84 electrons with spin and two valleys in a two-dimensional parabolic dot

N = 84 electrons with spin and two valleys have H = Σ½(pᵢ² + rᵢ²) + ΣV(rᵢⱼ) on ℝ², in oscillator units, with V = 10/r for each of 3486 pair distances r. E is the ground-state energy.

Bounds are rounded outwards (lower ones down, upper ones up). Gaps come from the printed numbers.

Filling shells gives 4 × 1 + 8 × 2 + 12 × 3 + 16 × 4 + 20 × 5 + 24 × 6 = 364 for V = 0, of which 363 is internal. Keeping fractions x of the internal kinetic energy and y of the trap leaves 363√(xy).

Tangent: convexity in r² gives 1/r ≥ 3/(2 × 9.45) − r²/(2 × 9.45³). Over 3486 pairs that uses 84 × 10/9.45³ = 0.99537 of the trap, so E ≥ 1 + 363√0.00463 + 52290/9.45, at least 5559.03.

Pairs: give them 0.8 of the kinetic energy and 0.99 of the trap, as 1.6p²/84 + 0.99r²/168 + 10/r each. Its levels are certified to be at least 1.6027 if even and 1.6029 if odd, and the Young diagram [4²¹] allows the most even pairs, (3486 − 714)/2 = 1386. So E ≥ 1 + 363√(0.2 × 0.01) + 1386 × 1.6027 + 2100 × 1.6029 ≥ 5604.66. Giving them everything, as Hall and Post do, yields 5615.13, which is better.

Onsager: centre a countercharge 84 on the centre of mass, ρ = 0, with surface density ∝ √(12.6² − ρ²). In the plane its potential is at least 63π(1 − ρ²/317.52)/12.6, and its self-energy is 2116.8π/12.6. Spreading each electron on a sphere of radius 12.6/√252 costs at most √252/12.6. As field energy is positive, ΣV + 0.989416 × ½Σρᵢ² ≥ 10 × (791.6813 − 105.8301) up to rounding, so E ≥ 1 + 363√0.010584 + 6858.5120, at least 6896.85.

From above, take the closed-shell determinant at internal frequency Ω. By relative quanta q, with 1/r in units of √(πΩ/2):
q | pairs | ⟨1/r⟩ | product
0 | 37485/128 | 1 | 292.8516
1 | 41685/64 | 1/2 | 325.6641
2 | 54243/128 | 1/2 | 211.8867
3 | 10605/16 | 3/8 | 248.5547
4 | 22365/64 | 3/8 | 131.0449
5 | 15015/32 | 5/16 | 146.6309
6 | 13671/64 | 5/16 | 66.7529
7 | 3885/16 | 35/128 | 66.3940
8 | 11529/128 | 35/128 | 24.6286
9 | 4725/64 | 63/256 | 18.1686
10 | 2079/128 | 63/256 | 3.9971
The sum is 1536.5741, so the energy is 1 + 181.5(Ω + 1/Ω) + 19258.1004√Ω, and Ω = 0.07 gives E ≤ 7701.78.

Relative to the shift 7701.78 − 364, the gaps are 29% for the tangent, 28% for pairs and 11% for Onsager, so 6896.85 ≤ E ≤ 7701.78.

For other N:
N | free | tangent point | tangent bound | radius | Onsager | Ω | upper
42 | 130 | 7.55 | 1731.61 | 10 | 2036.50 | 0.08 | 2391.45
83 | 358 | 9.45 | 5448.41 | 12.55 | 6754.44 | 0.07 | 7548.59
85 | 371 | 9.5 | 5672.15 | 12.65 | 7040.54 | 0.07 | 7857.47
168 | 1032 | 11.9 | 17740.39 | 15.85 | 22874.56 | 0.06 | 24710.75